Comparing three shapes by bounds, starting from the out-of-plane π and unpaired electrons of the radical C[C](O)N=O with its C2–O3–H9 angle at 125°

The radical C₂H₄NO₂ (SMILES C[C](O)N=O, with its heavy atoms numbered from the left), with its C2–O3–H9 angle set to 125°. Its heavy atoms lie in the xy plane. Bond lengths in Å: C2–N 1.26; N–O5 1.24. We keep 7 electrons in 5 localized ROHF/6-31G orbitals of the doublet, and freeze the other 32. Filled in the mean field: 1 = pz(O5), 2 = pz(O3), 3 = πz(C2–N). Half filled: 4 = π*(N–O5). Empty: 5 = πz*(C2–N).
H = Σ h_pq E_pq + ½ Σ (pq|rs) (E_pq E_rs − δ_qr E_ps), where E_pq = a†_p↑ a_q↑ + a†_p↓ a_q↓. It is defined by these rounded integrals, in millihartree, with h_pq = h_qp and (pq|rs) = (qp|rs) = (rs|pq). Any others are small, and are set to zero.
h11 = −2848, h22 = −2329, h33 = −2535, h44 = −2760, h55 = −2132, h12 = 17, h13 = −144, h15 = −72, h23 = −35, h25 = −39, h35 = 168
(11|11) = 758, (11|22) = 160, (11|33) = 310, (11|44) = 624, (11|55) = 313, (22|22) = 738, (22|33) = 274, (22|44) = 177, (22|55) = 325, (33|33) = 525, (33|44) = 347, (33|55) = 499, (44|44) = 646, (44|55) = 339, (55|55) = 515
(13|13) = 9, (14|14) = 30, (15|15) = 38, (23|23) = 7, (25|25) = 36, (34|34) = 7, (35|35) = 149, (45|45) = 8
(11|12) = 10, (11|13) = 21, (11|15) = 111, (11|23) = −13, (11|25) = 28, (11|35) = −67, (22|12) = 7, (22|13) = −14, (22|15) = −33, (22|23) = 5, (22|25) = −104, (22|35) = 53, (33|12) = −9, (33|13) = 8, (33|15) = −40, (33|23) = −8, (33|25) = 46, (33|35) = −55, (44|12) = 6, (44|13) = 20, (44|15) = 74, (44|23) = −15, (44|25) = 30, (44|35) = −80, (55|12) = −9, (55|13) = −4, (55|15) = −42, (55|23) = 2, (55|25) = 37, (55|35) = −3
(12|15) = 5, (12|25) = −4, (13|15) = 4, (13|23) = −7, (13|35) = −33, (14|45) = 7, (15|23) = −4, (15|25) = −3, (15|35) = −16, (23|25) = 2, (23|35) = 29, (25|35) = −8, (34|45) = −5

H′ is for the same electrons at another shape. The radical C₂H₄NO₂ (SMILES C[C](O)N=O, with its heavy atoms numbered from the left), with its C2–O3–H9 angle set to 145°. Its heavy atoms lie in the xy plane. Bond lengths in Å: C2–N 1.26; N–O5 1.24. We keep 7 electrons in 5 delocalized ROHF/6-31G orbitals of the doublet, named by their main parts, and freeze the other 32. Filled in the mean field: 1 = pz(O5) + pz(O3) + πz(C2–N), 2 = pz(O5) − pz(O3), 3 = pz(O5) + pz(O3) − πz(C2–N). Half filled: 4 = π*(N–O5). Empty: 5 = πz*(C2–N).
H′ has the same form, plus the constant −38 for the change in the energy of the nuclei and frozen electrons:
h11 = −2781, h22 = −2458, h33 = −2446, h44 = −2749, h55 = −2133, h12 = −184, h13 = −68, h15 = 56, h23 = −128, h25 = −17, h35 = −176
(11|11) = 447, (11|22) = 320, (11|33) = 408, (11|44) = 464, (11|55) = 397, (22|22) = 502, (22|33) = 350, (22|44) = 282, (22|55) = 332, (33|33) = 399, (33|44) = 400, (33|55) = 409, (44|44) = 641, (44|55) = 342, (55|55) = 515
(12|12) = 120, (13|13) = 119, (14|14) = 16, (15|15) = 72, (23|23) = 112, (24|24) = 7, (25|25) = 40, (34|34) = 14, (35|35) = 112, (45|45) = 8
(11|12) = 83, (11|13) = 16, (11|15) = −19, (11|23) = 65, (11|35) = 76, (22|12) = −80, (22|13) = 43, (22|23) = −96, (22|25) = 51, (22|35) = −50, (33|12) = 30, (33|13) = −7, (33|15) = −12, (33|23) = 26, (33|25) = −2, (33|35) = 32, (44|12) = 148, (44|13) = 79, (44|15) = 2, (44|23) = 119, (44|25) = 19, (44|35) = 112, (55|12) = −14, (55|13) = −94, (55|15) = −19, (55|23) = 14, (55|25) = −53, (55|35) = −5
(12|13) = 47, (12|15) = 2, (12|23) = 102, (12|35) = 85, (13|15) = 39, (13|23) = 23, (13|25) = 52, (13|35) = 13, (14|24) = 10, (14|34) = 8, (14|45) = 2, (15|23) = 31, (15|25) = −5, (15|35) = −55, (23|25) = −24, (23|35) = 47, (24|34) = 8, (24|45) = 3, (25|35) = 11, (34|45) = 8

H″ is for the same electrons at another shape. The radical C₂H₄NO₂ (SMILES C[C](O)N=O, with its heavy atoms numbered from the left), with its C2–O3–H9 angle set to 165°. Its heavy atoms lie in the xy plane. Bond lengths in Å: C2–N 1.26; N–O5 1.24. We keep 7 electrons in 5 localized ROHF/6-31G orbitals of the doublet, and freeze the other 32. Filled in the mean field: 1 = pz(O5), 2 = pz(O3), 3 = πz(C2–N). Half filled: 4 = π*(N–O5). Empty: 5 = πz*(C2–N).
H″ has the same form, plus the constant −61 for the change in the energy of the nuclei and frozen electrons:
h11 = −2832, h22 = −2304, h33 = −2529, h44 = −2742, h55 = −2134, h12 = 18, h13 = −143, h15 = −69, h23 = −36, h25 = −43, h35 = 167
(11|11) = 756, (11|22) = 160, (11|33) = 310, (11|44) = 618, (11|55) = 315, (22|22) = 730, (22|33) = 275, (22|44) = 178, (22|55) = 324, (33|33) = 524, (33|44) = 349, (33|55) = 500, (44|44) = 638, (44|55) = 343, (55|55) = 514
(13|13) = 9, (14|14) = 30, (15|15) = 39, (23|23) = 7, (25|25) = 37, (34|34) = 7, (35|35) = 150, (45|45) = 8
(11|12) = 10, (11|13) = 21, (11|15) = 112, (11|23) = −14, (11|25) = 29, (11|35) = −67, (22|12) = 7, (22|13) = −14, (22|15) = −34, (22|23) = 7, (22|25) = −103, (22|35) = 53, (33|12) = −10, (33|13) = 7, (33|15) = −42, (33|23) = −8, (33|25) = 47, (33|35) = −52, (44|12) = 6, (44|13) = 20, (44|15) = 73, (44|23) = −16, (44|25) = 31, (44|35) = −82, (55|12) = −9, (55|13) = −3, (55|15) = −42, (55|23) = 2, (55|25) = 38, (55|35) = −5
(12|15) = 5, (12|25) = −4, (13|15) = 4, (13|23) = −7, (13|25) = 2, (13|35) = −33, (14|45) = 7, (15|23) = −4, (15|25) = −3, (15|35) = −16, (23|35) = 30, (25|35) = −9, (34|45) = −5

In its lowest doublet level, is the middle shape the lowest of the three, the highest, or neither? Prove the answer. Only the symmetries named below are compared. The answer is for these Hamiltonians, not the real molecule. The exact low levels and their states were computed first, by diagonalization. No proof relies on them, but they were used to pose the problem, and help to choose the symmetry, where to start and which bounds to try or keep. A ket such as |22udu⟩ is the normalized, spin-adapted configuration with those occupations n1, n2, …, where u and d are single electrons that raise and lower the running spin by ½ (Condon–Shortley phases, creators in orbital order). Numbers are shown rounded, so 0.00 need not be exactly zero, and bounds are rounded outwards. Any number whose inputs aren't all shown comes from unrounded values, and a list of the lowest or largest may stop within a tie.

Setting up
Every term of H conserves the parity of n4. E₁ ≤ E₂ ≤ … are the levels of H on the 16 doublet configurations of 7 electrons with n4 odd.
Measure energies from ⟨222u0|H|222u0⟩ = −10960. The mean field of |222u0⟩, F_pq = h_pq + Σ_r n_r [(pq|rr) − ½(pr|rq)], has F11 = −550, F22 = −553, F33 = −514.5, F44 = −178, F55 = 254, F12 = 29, F13 = −123 and F23 = −79, with the rest at most 1.5 in size.
The lowest diagonal energies:
  |222u0⟩ at 0
  ⟨22udu|H|22udu⟩ = F55 − F33 − (33|55) + 1.5(34|34) + ½(35|35) = 254 + 514.5 − 499 + 1.5·7 + ½·149 = 354.5 (πz → πz*)
  |22uud⟩ at 497.5, |2u2du⟩ at 500
Every term of H′ conserves the parity of n4. E′₁ ≤ E′₂ ≤ … are the levels of H′ on the 16 doublet configurations of 7 electrons with n4 odd. In the working for a level of H′, every H and integral refers to H′. The mean field of |222u0⟩ in H′ has F11 = −661, F22 = −569.5, F33 = −369, F44 = −173.5 and F55 = 257, with the rest at most 1.5 in size.
The lowest diagonal energies:
  |222u0⟩ at 16
  ⟨22udu|H′|22udu⟩ = 16 + F55 − F33 − (33|55) + 1.5(34|34) + ½(35|35) = 16 + 257 + 369 − 409 + 1.5·14 + ½·112 = 310
  |22uud⟩ at 402
Every term of H″ conserves the parity of n4. E″₁ ≤ E″₂ ≤ … are the levels of H″ on the 16 doublet configurations of 7 electrons with n4 odd. In the working for a level of H″, every H and integral refers to H″. The mean field of |222u0⟩ in H″ has F11 = −542, F22 = −533, F33 = −505.5, F44 = −170, F55 = 257, F12 = 28, F13 = −123 and F23 = −81, with the rest at most 3.5 in size.
The lowest diagonal energies:
  |222u0⟩ at 38
  ⟨22udu|H″|22udu⟩ = 38 + F55 − F33 − (33|55) + 1.5(34|34) + ½(35|35) = 38 + 257 + 505.5 − 500 + 1.5·7 + ½·150 = 386 (πz → πz*)
  |2u2du⟩ at 522.5

Second-order estimates
A configuration with coupling r that lies Δ higher should lower a state by the gain √(Δ²/4 + r²) − Δ/2 ≈ r²/Δ. Summed gains steer the work but prove nothing:
  E₁ from |222u0⟩: 0 − 24.6 for |220u2⟩ (r = 149, Δ = 879) − 0.85 for |022u2⟩ (r = 38, Δ = 1705) − 1.7 for the rest = −27
  E′₁ from |222u0⟩: 16 − 16 for |220u2⟩ (r = 112, Δ = 754) − 5.2 for |u2du2⟩ (r = 78, Δ = 1158) − 5.5 for the rest = −11
  E″₁ from |222u0⟩: 38 − 25 for |220u2⟩ (r = 150, Δ = 863) − 0.90 for |022u2⟩ (r = 39, Δ = 1686) − 1.9 for the rest = 10

So try to prove E′₁ − E₁ > 0, which takes a lower bound on E′₁ and an upper bound on E₁.

A trial state for E₁
Let ψ be the normalized lowest state in a trial space of selected configurations, with the mean μ (an upper bound), the residual r = (H − μ)ψ and the variance σ² = |r|². Select |222u0⟩. Then μ = 0.0 and σ² = 25700. Each addition cancels its share of σ², but brings new residuals.
Candidates to add:
  |220u2⟩ (πz² → πz*²): r = 149, Δ = 879, gain 25, share 86%
  |202u2⟩: r = 36, Δ = 1639, gain 0.79, share 5%
  |022u2⟩: r = 38, Δ = 1705, gain 0.85, share 6%
Add |220u2⟩, the best one of these for μ. Then μ = −24.57 and σ² = 6000. Instead, |202u2⟩ gives μ = −0.8, σ² = 24400; |022u2⟩ gives μ = −0.8, σ² = 24400.

A lower bound on E′₁
The bootstrap bounds an operator from below by writing it, at fixed electron number and spin, as a constant plus spin-summed squares |O|² = O†O of combinations of aa, a†a† or a†a (the P, Q and G conditions). Its certificates are checked exactly but not printed. The bootstrap of H′ itself gives E′₁ ≥ −16.2. Below, S_pq = ½ a†_p σ a_q is a spin density. In |222u0⟩ the squares add up to 32.2, with 5 from densities, 18 from spin densities, 5 from hole pairs and the rest from electron pairs. That includes 18 from 181|S_35 − 0.8S_15 + 0.4S_33 + 0.3S_11 − 0.2S_53 + …|² and 4.8 from 62|E_35 + 0.5E_13 + 0.4(n4 − 1) + 0.4E_12 + 0.2E_53 + …|².

Hence E′₁ − E₁ ≥ −16.2 + 24.5 = 8.3, which is above 0.

So try to prove E″₁ − E′₁ > 0, which takes a lower bound on E″₁ and an upper bound on E′₁.

A trial state for E′₁
Select |222u0⟩. Then μ = 16.0 and σ² = 25800.
Candidates to add:
  |220u2⟩: r = 112, Δ = 754, gain 16, share 49%
  |202u2⟩: r = 40, Δ = 1422, gain 1.1, share 6%
  |u2du2⟩: r = 77.8, Δ = 1158, gain 5.2, share 23%
  |022u2⟩: r = 72, Δ = 1354, gain 3.8, share 20%
This step's goal is to bring the upper bound on E′₁ below −3.8. Steps of one configuration were tried first, but the best falls short of that. Add |220u2⟩ and |u2du2⟩, the best two of these for μ. Then μ = −9.4 and σ² = 6760.

A lower bound on E″₁
The bootstrap of H″ itself gives E″₁ ≥ 5.1. In |222u0⟩ the squares add up to 32.9, with 5 from densities, 18 from spin densities, 5 from hole pairs and the rest from electron pairs. That includes 18 from 312|S_35 − 0.3S_33 − 0.3S_11 − 0.2S_53 + …|² and 5.0 from 46|E_35 − 0.7E_15 − 0.6E_23 − 0.5(n4 − 1) + 0.2E_53 + …|².

Hence E″₁ − E′₁ ≥ 5.1 + 9.4 = 14.5, which is above 0. The middle shape is neither the lowest nor the highest of the three.